The best shape of cluster for the extended Hubbard model on the honeycomb lattice with second-neighbour bonds at n = 3/2

Spin-½ electrons move on an infinite two-dimensional lattice with sites A and B in each cell. Each cell's bonds, with the far end's cell offset in brackets, are of two types:
  α (first neighbours): A–B, B–A(1,0), B–A(0,1), with t = 1, V = 1
  β (second neighbours): A–A(1,0), B–B(1,0), A–A(0,1), B–B(0,1), A–A(1,−1), B–B(1,−1), with t = −0.3, V = 0.3
Each site has nine bonds.

  H = Σ_bonds [−t T_ij + V n_i n_j] + Σ_sites U d_i,

with T_ij = Σ_σ (c†_iσ c_jσ + h.c.), n_i = n_i↑ + n_i↓ and d_i = n_i↑ n_i↓. Here U = 8. There are n = 3/2 electrons per site, or 3 per cell, and e is the ground-state energy per site.

Which of these clusters of four sites gives the highest lower bound on e? Sites are named by position, so B10 is site B of cell (1,0).
  (a) A02 B02 B10 B11
  (b) A01 B01 A10 B11
  (c) A02 A11 B11 A20
  (d) A01 B01 B10 B11
  (e) A01 B01 A02 A10
  (f) A01 B01 A10 B10
  (g) A01 B01 A10 A11
  (h) A01 B01 B10 A11
  (i) A00 B00 A01 A10

Bounds are rounded outwards (lower ones down, upper ones up), and a tiny safety margin can shift even round values. Gaps come from the printed numbers.

Averaging a ground state over the lattice's symmetries keeps its energy and gives equivalent terms equal means. All sites are equivalent. So if a cluster operator h has the same total coefficient, for each type of term, as one cell of H − μ Σ n_i, then 2e − 3μ = ⟨h⟩, which is at least the lowest level λ of h over all sectors of particle number and Sᶻ. Each bound has its own best μ, and a cluster's means refer to a mixture of the lowest states of h with the right density. A cell has three α bonds and six β bonds, so with the sites numbered as listed, equal weights are:
cluster | bonds | shape | weight of a bond (α, β) | of a site
(a) | α 12, β 24 34 | path | 3, 3 | 1/2
(b) | α 12, β 13 24 | path | 3, 3 | 1/2
(c) | α 23, β 12 24 | star | 3, 3 | 1/2
(d) | α 12, β 23 24 34 | triangle, one dangling site | 3, 2 | 1/2
(e) | α 12 23, β 13 14 | triangle, one dangling site | 3/2, 3 | 1/2
(f) | α 12 34, β 13 24 | 4-ring | 3/2, 3 | 1/2
(g) | α 12 24, β 13 14 34 | two triangles | 3/2, 2 | 1/2
(h) | α 12 24 34, β 14 23 | two triangles | 1, 3 | 1/2
(i) | α 12 23 24, β 13 14 34 | complete graph | 1, 2 | 1/2

Upper bounds come from trial states. Uncorrelated sites, filled at random so as to minimize just the on-site terms, have energy 9.4. A Hartree–Fock state in a tripled cell (local spins up to 0.17, hardly any net spin) gives e ≤ 8.3802. Separate strips holding 13/18 of the bonds, in matrix-product states of bond dimension 120, give e ≤ 8.3298. A gap is the distance from a lower bound to 8.3298, relative to the energy 9.4 − 8.3298 = 1.0702 gained over the uncorrelated sites.

Each bound is at its best μ. N lists the particle numbers in one optimal mixture, with uncertified probabilities.
cluster | equal weights | optimized weights | gap | N | seconds
(a) | 5.1819 | 6.9783 | 126% | 4 (0.01), 5 (0.06), 6 (0.86), 7 (0.07) | 0.1
(b) | 4.4069 | 6.9928 | 125% | 6 | <0.1
(c) | 3.9294 | 7.0120 | 123% | 6 | 0.1
(d) | 4.8332 | 7.0529 | 119% | 4 (0.016), 6 (0.950), 7 (0.033), others (0.001) | 0.2
(e) | 6.0313 | 7.0833 | 116% | 6 | 0.1
(f) | 6.9928 | 6.9928 | 125% | 6 | <0.1
(g) | 6.4097 | 7.0833 | 116% | 6 | 0.1
(h) | 6.7313 | 7.0822 | 117% | 6 | <0.1
(i) | 6.9116 | 7.0833 | 116% | 6 | <0.1

Clusters (e), (g) and (i) tie for best after optimization, while with equal weights (f) is best. Reweighting helps (c) most, by 3.0826.

The weights of (a), at μ = 18.3, round to
  h = −3 T_12 + 1.21 T_24 + 0.59 T_34 + 3.29 d_1 + 9.02 d_2 + 0.18 d_3 + 3.51 d_4 + 3 n_1 n_2 + 2.94 n_2 n_4 − 1.14 n_3 n_4 − 10.03 n_1 − 20.92 n_2 + 1.38 n_3 − 7.03 n_4.
With 0, 1, 2, … electrons the lowest levels are about 0.00, −21.78, −35.79, −38.98, −40.937, −40.940, −40.943, −40.948, −38.00. The proved minimum gives e ≥ [−40.9482 + 18.3 × 3]/2 = 6.9759. A separate certificate, not shown, has less rounded coefficients, and its own minimum over all particle numbers gives 6.9783.

For (e), at μ = 18, h is the sum over rows of the coefficient times the average of the operators.
operators | equal share | mean at equal shares (uncertified) | optimized coefficient, rounded
T_ij on α bonds, total −3:
  T_12 | 1/2 | 1.49 | −1.93
  T_23 | 1/2 | 1.07 | −1.07
T_ij on β bonds, total 1.8:
  T_13 | 1/2 | −1.13 | −0.64
  T_14 | 1/2 | −0.30 | 2.44
d_i, total 16:
  d_1 | 1/4 | 0.27 | 7.17
  d_2 | 1/4 | 0.37 | 5.68
  d_3 | 1/4 | 0.61 | 2.87
  d_4 | 1/4 | 0.97 | 0.28
n_i n_j on α bonds, total 3:
  n_1 n_2 | 1/2 | 1.26 | 1.36
  n_2 n_3 | 1/2 | 1.89 | 1.64
n_i n_j on β bonds, total 1.8:
  n_1 n_3 | 1/2 | 1.70 | 3.18
  n_1 n_4 | 1/2 | 2.26 | −1.38
n_i, total −36:
  n_1 | 1/4 | 1.15 | −14.18
  n_2 | 1/4 | 1.29 | −11.97
  n_3 | 1/4 | 1.59 | −10.22
  n_4 | 1/4 | 1.97 | 0.37
The levels are about 0.00, −15.79, −28.04, −34.23, −38.18, −39.817, −39.836, −39.48, −36.80. The proved minimum gives e ≥ [−39.8356 + 18 × 3]/2 = 7.0822. A separate certificate with less rounded coefficients gives 7.0833. Equal weights let ⟨T_14⟩ exceed ⟨T_13⟩ by 0.83, and the optimum brings both to about −0.96.

The gap 1.2465 of (e) splits among the terms of H by the difference of their uncertified means:
term | coefficient per site | mean in the bound | in the best trial state | part of the gap
T_ij on α bonds | −1.5 | 0.9633 | 0.5920 | 0.557
T_ij on β bonds | 0.9 | −0.9633 | −0.2225 | 0.667
d_i | 8 | 0.5305 | 0.5149 | −0.125
n_i n_j on α bonds | 1.5 | 2.1463 | 2.1875 | 0.062
n_i n_j on β bonds | 0.9 | 2.1463 | 2.2414 | 0.086

Two shapes can share H, each adding its own λ. Pairing (e) with (a), (b), (c), (d), (f), (g), (h) or (i) gains nothing at this precision.

Result: 7.0833 ≤ e ≤ 8.3298, a gap of 116%. The lower bound comes from the separate certificate for cluster (e). The best mean-field energy found, 8.3802, is too high by 0.0504 to 1.2969.

With U and V set to zero, the optimized bounds become (a) −2.4001, (b) −2.4001, (c) −2.4001, (d) −2.4001, (e) −2.4001, (f) −2.4001, (g) −2.4001, (h) −2.4001 and (i) −2.4001, so now (a), (b), (c), (d), (e), (f), (g), (h) and (i) tie for best.